Moment hierarchy for a compass-type model on a six-coordinated hexagonal net, K = (−1, −1)

Spins 1/2 with Pauli matrices σ = (X, Y, Z) sit on an infinite six-coordinated hexagonal net. Its 3D cell has three sites (A1 to A3), and A1(1,1,0) is A1 shifted by (1,1,0) cells. Each cell's nine bonds form two symmetry classes:
class 1, K₁ = −1: x-bonds A1–A1(1,1,0), A2–A2(1,0,0), A3–A3(0,1,0) (making chains)
class 2, K₂ = −1: y-bonds A1–A2(0,1,0), A1–A3(−1,0,1), A2–A3(−1,−1,0); z-bonds A1–A2, A1–A3(0,0,1), A2–A3 (making a connected net)
H = Σ K σᵞᵢσᵞⱼ counts each bond once. Here γ is the bond's own axis. Bound the ground-state energy per site, e.

Bounds and proved ranges are rounded outwards (lower ends down, upper ends up), and a tiny safety margin can shift even round values. Gaps and percentages come from the printed numbers.

Let k₁, k₂ be the means of ⟨σᵞσᵞ⟩ over each class. Then e = −k₁ − 2k₂. A symmetry that permutes the bonds' axes permutes X, Y and Z with them, by a rotation that includes time reversal if the permutation is odd. Squares give a first bound. Products are symmetrized, so that anticommuting strings cancel, and a string outside H is bounded by ±1.
Call A1 site 0 and A1(1,1,0), A1(−1,−1,0), A2(0,1,0), A3(−1,0,1), A2, A3(0,0,1) sites 1 to 6, with T₁ = X₀X₁+X₀X₂ and T₂ = Y₀Y₃+Y₀Y₄+Z₀Z₅+Z₀Z₆. For V = −3.5 + T₁ + T₂,
  0 ≤ V² = 12.25 − 7T₁ − 7T₂ + T₁² + 2T₁T₂ + T₂².
On average T₁ = 2k₁, T₂ = 4k₂, T₁² ≤ 4, T₁T₂ = 0 and T₂² ≤ 8, so −14k₁ − 28k₂ ≥ −24.25.
Multiplying by 1/14 gives e ≥ −1.7322.

Any state bounds e from above. These repeat a unit along the given cell vectors, perhaps with commuting or disjoint gates on top, so that interval arithmetic can evaluate them on the infinite lattice.
optimized unit | repeated by | e ≤
three unentangled spins | (1,0,0) (0,1,0) (0,0,1) | −1 + 10⁻⁶
three spins with 9 commuting gates exp(−iθSᶻSᶻ), one a bond, in local axes | (1,0,0) (0,1,0) (0,0,1) | −1.2286
one 15-site cluster | (3,2,0) (1,−1,0) (0,1,1) | −1.1432
one 15-site cluster joined by three 4-site and one 3-site gate | (1,2,0) (1,0,1) (1,−1,−1) | −1.1910

The matrix ⟨P†Q⟩ over any list of operators is positive semidefinite in every state. A ground state averaged over symmetries keeps its energy, so entries can be equated under translations and 12 point operations, and many vanish or coincide by spin symmetries and time reversal. Optimizing over the remaining entries, or moments, is a semidefinite program, whose dual certificate is verified in interval arithmetic. The list is centred on A1, with 1 included, and reach is the sum of an operator's sites' distances from the centre, in bonds. For example, with A1, A1(1,1,0), A2(0,1,0), A2 as sites 0 to 3, the matrix's real part includes
P \ Q | X₀ | X₁ | iY₀Z₃ | iZ₀Y₂
X₀ | 1 | k₁ | −k₂ | k₂
X₁ | k₁ | 1 | 0 | 0
iY₀Z₃ | −k₂ | 0 | 1 | 0
iZ₀Y₂ | k₂ | 0 | 0 | 1

rung | operators added (how many) | moments | e ≥ | relative gap to −1.2286 | uncertified k₁, k₂ | seconds
1 | X, Y, Z to reach 1 (21); H's own bond strings to reach 1 (6) | 4 | −1.7321 | 41% | 0.58, 0.58 | <0.1
2 | X, Y, Z to reach 4 (639); H's own bond strings to reach 6 (196) | 597 | −1.7321 | 41% | 0.58, 0.58 | 0.8
3 | other Pauli strings on bonds to reach 4 (464) | 687 | −1.4288 | 16% | 0.48, 0.48 | 1
4 | products of spins two steps apart to reach 2 (369) | 1127 | −1.3934 | 13% | 0.47, 0.46 | 2
5 | three-spin products to reach 2 (405) | 1354 | −1.3929 | 13% | 0.47, 0.46 | 2
6 | H's own bond strings to reach 7 (374); other Pauli strings on bonds to reach 8 (3840); products of spins two steps apart to reach 3 (765); three-spin products to reach 4 (1323) | 3482 | −1.3758 | 12% | 0.46, 0.46 | 23
Three-spin products live on connected triples.

Starting from rung 5's −1.3929, each group of operators is either dropped or extended by one shell, and the extensions' gains were used to choose rung 6:
operators | e ≥ if dropped | next reach (how many) | moments | e ≥ if extended
X, Y, Z | −1.4412 | not run | – | –
H's own bond strings | −1.3934 | 7 (374) | 2152 | −1.3925
other Pauli strings on bonds | −1.4365 | 5 (1120) | 1532 | −1.3887
products of spins two steps apart | −1.4244 | 3 (765) | 1640 | −1.3926
three-spin products | −1.3934 | 3 (1215) | 1466 | −1.3899
Dropping X, Y, Z costs most, 0.0483 or 29% of that rung's gap. Of the extensions that were run, that of other Pauli strings on bonds gains most, 0.0042 or 2.6% of that rung's gap.

Rung 6 raises the −1.7322 worked out above to −1.3758, with a separate certificate that isn't printed. So −1.3758 ≤ e ≤ −1.2286, which is 0.2286 to 0.3758 below the unentangled state's −1. Diagonalizing 15 sites with periods (3,1,0) (1,2,0) (0,0,1) gives an uncertified −1.3481. Minimizing and maximizing a mean under rung 5 and e ≤ −1.2286 bounds it too.
symmetry-averaged mean | rung 6, uncertified | best trial state | proved range
k₁ | 0.461 | 0.810 | 0.027 to 0.924
k₂ | 0.457 | 0.209 | 0.152 to 0.601

At other values of K₂, rung 5 and a state with commuting gates, its repeating unit and angles chosen afresh for each row, give these bounds, beside the rung's uncertified means:
K₂ | e ≥ | e ≤ | relative gap | k₁ | k₂
−1.75 | −2.2014 | −2.0244 | 8.7% | 0.20 | 0.57
−1.5 | −1.9185 | −1.7544 | 9.4% | 0.24 | 0.56
−1.25 | −1.6449 | −1.4882 | 11% | 0.31 | 0.53
−0.75 | −1.1981 | −1.1335 | 5.7% | 0.73 | 0.31
−0.5 | −1.0774 | −1.0610 | 1.5% | 0.90 | 0.18
0 | −1.0001 | −0.9999 | 0.020% | 1.00 | 0.00